N-representability conditions along a potential curve: starting from two C–C π bonds and one unpaired electron of the radical C=C=[C]C with its C1–C2 bond stretched to 1.55 Å

We compare three geometries.
A. The radical C₄H₅ (SMILES C=C=[C]C, with its heavy atoms numbered from the left), with its C1–C2 bond stretched from 1.35 to 1.55 Å. Its heavy atoms lie in the xy plane. Bond lengths in Å: C2–C3 1.22.
B. The radical C₄H₅, with its C1–C2 bond stretched from 1.35 to 2.10 Å. Its heavy atoms lie in the xy plane. Bond lengths in Å: C2–C3 1.22.
C. The radical C₄H₅, with its C1–C2 bond stretched from 1.35 to 2.45 Å. Its heavy atoms lie in the xy plane. Bond lengths in Å: C2–C3 1.22.

We keep 5 electrons in 5 localized ROHF/6-31G orbitals of the doublet, and freeze the other 24. Filled in the mean field: 1 = πz(C2–C3), 2 = πx(C2–C3). Half filled: 3 = pz(C1). Empty: 4 = πx*(C2–C3), 5 = πz*(C2–C3).

H = Σ h_pq E_pq + ½ Σ (pq|rs)(E_pq E_rs − δ_qr E_ps), where E_pq = a_p†a_q + b_p†b_q, and a and b annihilate up and down electrons. Our bounds are for this finite model, defined by these rounded integrals, with h_pq = h_qp, (pq|rs) = (qp|rs) = (rs|pq) and all others zero. Repulsion integrals under 3 were replaced by their mean field. All energies are in millihartree. H leaves out the nuclear repulsion and the frozen electrons' energy, which change with the geometry, so only the gaps can be compared between geometries. Each integral is given at A/B/C.
h11 = −1948/−1894/−1865, h22 = −1948/−1894/−1864, h33 = −1355/−1189/−1125, h44 = −1599/−1553/−1523, h55 = −1567/−1548/−1522, h13 = 56/35/24, h15 = −80/−39/−22, h24 = −57/−36/−21, h35 = −116/−52/−29
(11|11) = 458/471/473, (11|22) = 428/434/435, (11|33) = 264/196/172, (11|44) = 442/447/448, (11|55) = 471/482/483, (22|22) = 475/474/474, (22|33) = 246/193/170, (22|44) = 486/484/484, (22|55) = 443/447/448, (33|33) = 511/568/580, (33|44) = 257/199/175, (33|55) = 277/203/177, (44|44) = 522/518/517, (44|55) = 473/476/476, (55|55) = 506/516/517
(12|12) = 19/19/19, (13|13) = 32/5/0, (14|14) = 14/14/14, (15|15) = 128/139/140, (24|24) = 140/140/140, (25|25) = 14/14/14, (35|35) = 33/5/0, (45|45) = 20/20/20
(11|13) = −42/−23/−15, (11|15) = 18/0/−4, (11|24) = 7/0/−4, (11|35) = 36/17/9, (22|13) = −41/−20/−13, (22|15) = 9/0/−3, (22|24) = 0/−3/−4, (22|35) = 36/15/8, (33|13) = 64/29/17, (33|15) = 29/37/32, (33|24) = 42/38/32, (33|35) = −69/−34/−20, (44|13) = −41/−21/−13, (44|15) = 7/−3/−3, (44|24) = −3/−5/−4, (44|35) = 40/16/9, (55|13) = −42/−23/−15, (55|15) = 14/0/−3, (55|24) = 4/−3/−3, (55|35) = 40/18/10
(12|23) = −4/0/0, (12|34) = 3/0/0, (12|45) = 17/18/18, (13|15) = 30/11/6, (13|24) = 31/10/5, (13|35) = −29/−4/0, (14|23) = 3/0/0, (14|25) = 14/14/14, (14|34) = −3/0/0, (15|24) = 106/111/112, (15|35) = −30/−13/−7, (23|45) = −4/0/0, (24|35) = −31/−11/−6, (25|34) = −3/0/0, (34|45) = 3/0/0

We want one set of conditions that bounds the energy E of the lowest doublet well at all three geometries. Which are needed where? The variational 2-RDM (two-electron reduced density matrix) lower bound, or bootstrap, is a semidefinite program. Its unknowns are the one- and two-body moments (expectation values), and it minimizes ⟨H⟩ under conditions that the true state meets. The moments that it finds, the minimizer, need not be those of any state. They can be taken real, and averaged over spin rotations and the changes of orbitals' signs that leave H unchanged. For an open shell, averaging over rotations makes the program smaller but the bound weaker. We start with the sum rules ⟨N⟩ = 5, ⟨E_pq N⟩ = 5⟨E_pq⟩ and ⟨S²⟩ = ¾, and with ⟨O†O⟩ ≥ 0 for every O that removes two electrons (the P condition), adds two (Q) or moves one (G). At each step we try further conditions, going on to larger ones, up to a limit, if none gains much. We shortlist them by their results, and from that list keep the cheapest that lowers the largest gap at least two thirds as much as the best.

For orbital 1, say, α1 = a1†a1, β1 = b1†b1, α1′ = 1 − α1, n1 = E11, m1 = 2 − n1, S1 is its spin, and z1, s1 and d1 project on zero, single and double occupation. Numbers are computed in floating point unless they are called proved. Proved bounds are rounded outwards. Unproved energies and gains can be off by 1 in their last digit, as we round them so that they add up. Working uses the printed numbers, an expectation value given without working uses the unrounded moments, and a 0 may be a small number rounded.

The upper bounds come from trial states. Their main configurations are given as the number of electrons in each orbital, with their weights rounded down.
At A, the lowest doublet eigenvector is at −5621.180, with 22100 93.7%, 11111 1.8%, 20120 1.6%, 02102 1.3%, 12101 0.79%, 11210 0.14%.
At B, the lowest doublet eigenvector is at −5418.594, with 22100 94.1%, 11111 2.1%, 20120 1.7%, 02102 1.6%, 00122 0.15%, 02120 0.03%.
At C, the lowest doublet eigenvector is at −5319.996, with 22100 94.1%, 11111 2.2%, 20120 1.7%, 02102 1.7%, 00122 0.15%, 02120 0.03%.

Step 1. P, Q and G leave gaps of 6.671, 2.796 and 2.472.

We look at A. We show a few of the moments, rounded, in units of 10⁻⁴. We mostly pick ones that differ a lot from the trial state's, or that a test below depends on.
moment | meaning | trial state | minimizer
z2 | πx(C2–C3) empty | 179 | 213
m1n5 | holes in πz(C2–C3) times electrons in πz*(C2–C3) | 874 | 1205
S2·S3 | spin correlation of πx(C2–C3) and pz(C1) | 0 | 136
S3·S4 | spin correlation of pz(C1) and πx*(C2–C3) | 0 | 97
S3·S5 | spin correlation of pz(C1) and πz*(C2–C3) | −41 | −180
E51 | an electron from πz(C2–C3) to πz*(C2–C3) | −17 | −6
E51E42 | electrons from πz(C2–C3) to πz*(C2–C3) and from πx(C2–C3) to πx*(C2–C3) | −2561 | −2854
Against the trial state, the minimizer changes the terms of H that move no electrons by +9.64. Among the others, it saves most on moving two electrons from πz(C2–C3) and πx(C2–C3) to πx*(C2–C3) and πz*(C2–C3) (−6.16), then an electron from πz(C2–C3) to πz*(C2–C3) (−6.02), then a pair from πz(C2–C3) to πz*(C2–C3) (−3.54).

To find the numbered tests, we scan thousands of simple inequalities at the minimizer, and pick a few that it breaks, favouring short ones with a large estimated gain.

(1) X = α3 + α5 − α1′ takes integer values, so X(X − 1) ≥ 0.
⟨½X(X − 1)⟩ = ⟨α1′ − α1′α3 − α1′α5 + α3α5⟩ = 365 − 228 − 324 + 104 = −83, which is impossible. The trial state gives 9.3.

(2) The spin of pz(C1) can couple to πx(C2–C3) only while that holds one electron, and S2·S3 is −¾ in a singlet and ¼ in a triplet. So S2·S3 ≤ ¼ s2.
⟨¼ s2 − S2·S3⟩ = ¼(214) − 136 = −82.5, which is impossible. The trial state gives 52. Mixing in 82.5/134.5 ≈ 61% of the trial state would repair it, so alone it can close at most that much of the gap.

We look at B.
moment | meaning | trial state | minimizer
d5 | πz*(C2–C3) doubly occupied | 188 | 214
S2·S3 | spin correlation of πx(C2–C3) and pz(C1) | 0 | 125
S3·S5 | spin correlation of pz(C1) and πz*(C2–C3) | −1 | −328
E42² | a pair from πx(C2–C3) to πx*(C2–C3) | −2640 | −2772
E51E42 | electrons from πz(C2–C3) to πz*(C2–C3) and from πx(C2–C3) to πx*(C2–C3) | −2792 | −3016
Against the trial state, the minimizer changes the terms of H that move no electrons by +5.28. Among the others, it saves most on moving two electrons from πz(C2–C3) and πx(C2–C3) to πx*(C2–C3) and πz*(C2–C3) (−4.68), then a pair from πx(C2–C3) to πx*(C2–C3) (−1.85), then a pair from πz(C2–C3) to πz*(C2–C3) (−1.79).

(3) W = 3 S1·S5 + 2 S3·S5 vanishes unless πz*(C2–C3) has an unpaired electron. If only orbital 1 has one too, W ≥ −9/4, and if only 3 has, W ≥ −3/2. If both have, W is 5/4 in the quartet and −5/4 ± ½√7 in the doublets. So, rounding down, W ≥ −(21/8) s5.
⟨(21/8) s5 + 3 S1·S5 + 2 S3·S5⟩ = (21/8)(224) + 3(−138) + 2(−328) = −482, which is impossible. The trial state gives 167. So alone it can close at most 482/649 ≈ 74% of the gap.

We look at C.
moment | meaning | trial state | minimizer
d4 | πx*(C2–C3) doubly occupied | 190 | 206
S2·S3 | spin correlation of πx(C2–C3) and pz(C1) | 0 | 151
S3·S4 | spin correlation of pz(C1) and πx*(C2–C3) | 0 | 148
S3·S5 | spin correlation of pz(C1) and πz*(C2–C3) | 0 | −432
E51E42 | electrons from πz(C2–C3) to πz*(C2–C3) and from πx(C2–C3) to πx*(C2–C3) | −2831 | −3049
Against the trial state, the minimizer changes the terms of H that move no electrons by +4.84. Among the others, it saves most on moving two electrons from πz(C2–C3) and πx(C2–C3) to πx*(C2–C3) and πz*(C2–C3) (−4.93), then a pair from πx(C2–C3) to πx*(C2–C3) (−2.06), then a pair from πz(C2–C3) to πz*(C2–C3) (−1.84).

(4) The spin of pz(C1) can couple to πx*(C2–C3) only while that holds one electron. So S3·S4 ≤ ¼ s4.
⟨¼ s4 − S3·S4⟩ = ¼(243) − 148 ≈ −87, which is impossible. The trial state gives 55. So alone it can close at most 87/142 ≈ 61% of the gap.

Erdahl's T1 condition is ⟨O†O + OO†⟩ ≥ 0 for any sum O of products of three annihilators. The three-body terms cancel. T2 is like T1, but for products of a creator followed by two annihilators. T2′ extends T2 by letting each of its two squares add its own single annihilators, on any of the same orbitals, to O. Braces limit O to some orbitals. Three sets in braces give the orbitals for each of O's three factors.
A condition's cost is its number of Lagrange multipliers: one for an equation or inequality, and r(r + 1)/2 for each spin block with r rows, which makes 1000 for P, Q and G. Its gain is the rise in the bound when we add it and solve again.
To search for good orbitals for a type of condition, we estimate the gains of many choices at one geometry, solve with up to three of the most promising, and list the best at that geometry. Other candidates may just take the orbitals of a numbered test. In all we solve with 19 conditions, and list 10.
condition | cost | gain at A | gain at B | gain at C | largest gap
(2) alone | 1 | 0.088 | 0.020 | 0.045 | 6.583
(3) alone | 1 | 0.032 | 0.063 | 0.036 | 6.639
(4) alone | 1 | 0.037 | 0.022 | 0.044 | 6.634
(1) for every choice of orbitals | 10 | 0.872 | 0.098 | 0.157 | 5.799
(2) for every choice of orbitals | 20 | 0.229 | 0.050 | 0.096 | 6.442
T1 on {1,3,5} | 37 | 2.473 | 0.266 | 0.188 | 4.198
T2 on {1,5}†{3}{1,5} | 46 | 1.728 | 0.188 | 0.145 | 4.943
T2′ on {1,5}†{3}{5} | 58 | 0.111 | 0.036 | 0.024 | 6.560
T2′ on {3}†{1,2}{4,5} | 181 | 0.752 | 0.126 | 0.172 | 5.919
T1 on {3,4}{4,5}{1,2,4} | 199 | 2.311 | 0.498 | 0.506 | 4.360
We keep T1 on {1,3,5}, and the gaps become 4.198, 2.530 and 2.284.

Step 2. The largest gap is at A.
moment | meaning | trial state | minimizer
d4 | πx*(C2–C3) doubly occupied | 180 | 202
m1m2 | holes in πz(C2–C3) times holes in πx(C2–C3) | 253 | 377
S2·S3 | spin correlation of πx(C2–C3) and pz(C1) | 0 | 68
S3·S5 | spin correlation of pz(C1) and πz*(C2–C3) | −41 | −82
E51E42 | electrons from πz(C2–C3) to πz*(C2–C3) and from πx(C2–C3) to πx*(C2–C3) | −2561 | −2794

(5) The spin of πx*(C2–C3) can't pair fully with πx(C2–C3) and πz*(C2–C3) at once. They have spin j ≤ 1, and its product with a spin ½ is at least −(j + 1)/2. So S4·(S2 + S5) ≥ −s4.
⟨s4 + S2·S4 + S4·S5⟩ = 222 + (−147) + (−99) = −24, which is impossible. The trial state gives 12.9. So alone it can close at most 24/36.9 ≈ 65% of the gap.

(6) This tests the amplitude for moving a pair from πz(C2–C3) to πx(C2–C3) with the T2 operators u = a1†a2a4, v = b1†b2a4 and w = b2†b1a4, writing (u,v) for ⟨u†v + vu†⟩.
(u,u) = ⟨α1′α2α4 + α1α2′α4′⟩ = ⟨α2′ − α1′α2′ + α1′α4 − α2′α4⟩ = 312 − 63 + 77 − 301 = 25
(v,v) = ⟨β1′β2α4 + β1β2′α4′⟩ = ⟨β2′ − β1′β2′ + β1′α4 − β2′α4⟩ = 312 − 63 + 117 − 203 = 163
(w,w) = ⟨β1β2′α4 + β1′β2α4′⟩ = ⟨β1′ − β1′β2′ − β1′α4 + β2′α4⟩ = 346 − 63 − 117 + 203 = 369
(u,v) = ⟨a1†b2†b1a2⟩ = 63
(u,w) = ⟨a2†b2†b1a1⟩ = 95
(v,w) = 0
For O = 5u − 2v − w, (O,O) = 25(25) + 4(163) + 369 − 20(63) − 10(95) + 4(0) = −564, which is impossible. The trial state gives 169.

We can ask that a few orbitals have a positive reduced density matrix, with only the electron numbers and spins that the other orbitals can complete. Its higher moments are new unknowns, shared with any other condition on those orbitals.
We solve with 17 conditions, and list 9.
condition | cost | gain at A | gain at B | gain at C | largest gap
(5) alone | 1 | 0.038 | 0.000 | 0.000 | 4.160
(5) for every choice of orbitals | 30 | 0.092 | 0.000 | 0.001 | 4.106
T1 on {2,3,4} | 37 | 0.184 | 0.085 | 0.027 | 4.014
T1 on {2}{1,4,5}{2,4,5} | 72 | 0.592 | 0.322 | 0.351 | 3.606
density matrix of {1,2,4} | 103 | 0.517 | 0.186 | 0.142 | 3.681
T2′ on {4,5}†{2}{4,5} | 115 | 0.298 | 0.107 | 0.078 | 3.900
T2′ on {1,3}†{2,4}{2,4} | 139 | 0.293 | 0.111 | 0.042 | 3.905
T2 on {1,2,4,5}†{2}{4,5} | 172 | 0.649 | 0.268 | 0.200 | 3.549
T1 on {2}{1,2,4,5}{2,3,4,5} | 192 | 1.180 | 0.453 | 0.425 | 3.018
We keep T1 on {2}{1,2,4,5}{2,3,4,5}, and the gaps become 3.018, 2.077 and 1.859.

Step 3. The largest gap is at A.
moment | meaning | trial state | minimizer
m2 | holes in πx(C2–C3) | 565 | 636
n4 | electrons in πx*(C2–C3) | 566 | 639
S3·S5 | spin correlation of pz(C1) and πz*(C2–C3) | −41 | −60
E51² | a pair from πz(C2–C3) to πz*(C2–C3) | −2295 | −2407
E51E42 | electrons from πz(C2–C3) to πz*(C2–C3) and from πx(C2–C3) to πx*(C2–C3) | −2561 | −2750

Doublet or quartet limits O to that spin.
We solve with 18 conditions, and list 9.
condition | cost | gain at A | gain at B | gain at C | largest gap
T1 on {1,2,5} | 37 | 0.005 | 0.000 | 0.007 | 3.013
T2 on {1,2} | 39 | 0.000 | 0.000 | 0.000 | 3.018
T1 on {1,5}{1,5}{2,4,5} | 58 | 0.435 | 0.221 | 0.154 | 2.583
T2 on {1,2}†{1,2}{4,5} | 172 | 0.029 | 0.176 | 0.154 | 2.989
T1 on {1,2,4,5} | 220 | 0.452 | 0.256 | 0.178 | 2.566
density matrices of {1,2,4}, {1,3,5} and {2,4,5} | 309 | 0.438 | 0.185 | 0.179 | 2.580
quartet T2 on {1,3,5}†{1,3,4,5}{2,3,4,5} | 465 | 0.282 | 0.322 | 0.194 | 2.736
all of T1 | 875 | 1.197 | 0.432 | 0.256 | 1.821
quartet T2 | 1275 | 0.460 | 0.393 | 0.250 | 2.558
We keep all of T1, and the gaps become 1.821, 1.645 and 1.603.

Step 4. The largest gap is at A.
moment | meaning | trial state | minimizer
m2 | holes in πx(C2–C3) | 565 | 610
n4 | electrons in πx*(C2–C3) | 566 | 608
S2·S4 | spin correlation of πx(C2–C3) and πx*(C2–C3) | −132 | −151
E51² | a pair from πz(C2–C3) to πz*(C2–C3) | −2295 | −2354
E51E42 | electrons from πz(C2–C3) to πz*(C2–C3) and from πx(C2–C3) to πx*(C2–C3) | −2561 | −2779

We solve with 16 conditions, and list 7.
condition | cost | gain at A | gain at B | gain at C | largest gap
T1 on {1,2,3,4} | 220 | 0.000 | 0.000 | 0.000 | 1.821
density matrix of {1,2,4,5} | 750 | 0.375 | 0.771 | 1.173 | 1.446
T2′ on {1,2,3,4,5}†{2}{1,2,3,4} | 1155 | 0.074 | 0.228 | 0.254 | 1.747
T2 on {1,2,4,5}†{4,5}{1,2,4} | 1200 | 0.008 | 0.001 | 0.001 | 1.813
quartet T2 | 1275 | 0.003 | 0.030 | 0.010 | 1.818
T2′ on {1,2,3,5} | 2928 | 0.022 | 0.016 | 0.007 | 1.799
T2′ on {1,2,4}†{1,4,5}{1,2,3,4,5} | 3079 | 0.009 | 0.442 | 0.717 | 1.812
We keep the density matrix of {1,2,4,5}, and the gaps become 1.446, 0.874 and 0.430.

In one more step we find no promising test that differs much from the earlier ones. We solve with 7 conditions, but the one that we would keep lowers the largest gap by only 2%. We stop without it.

The non-parallelity error, the largest gap less the smallest, has gone from 4.199 to 1.016. For comparison, P, Q and G would leave 1.821, 1.645 and 1.603 with all of T1 at a cost of 875, or 0.651, 0.642 and 0.643 with all of T2′ at a cost of 10455.

For the member of the multiplet with Sz = S, which S₊ annihilates, instead of the average over rotations, P, Q and G alone would cost 2795 and leave an energy gap of 2.389 at A, 2.186 at B and 2.193 at C.

For the conditions that we kept, the Lagrange multipliers write H as a constant plus terms with nonnegative expectation values (a sum-of-squares certificate, too long to print). Rounding them and the trial states, checking in exact arithmetic and rounding the result outwards proves −5622.627 ≤ E(A) ≤ −5621.180, −5419.469 ≤ E(B) ≤ −5418.594 and −5320.427 ≤ E(C) ≤ −5319.995.
Evaluating the certificate in the trial state shows where the remaining gap at A is, rounded so as to add up: 0.156 in P, 0.121 in Q, 0.975 in G, 0.120 in all of T1 and 0.074 in the density matrix of {1,2,4,5}. The other conditions have under 0.001 each.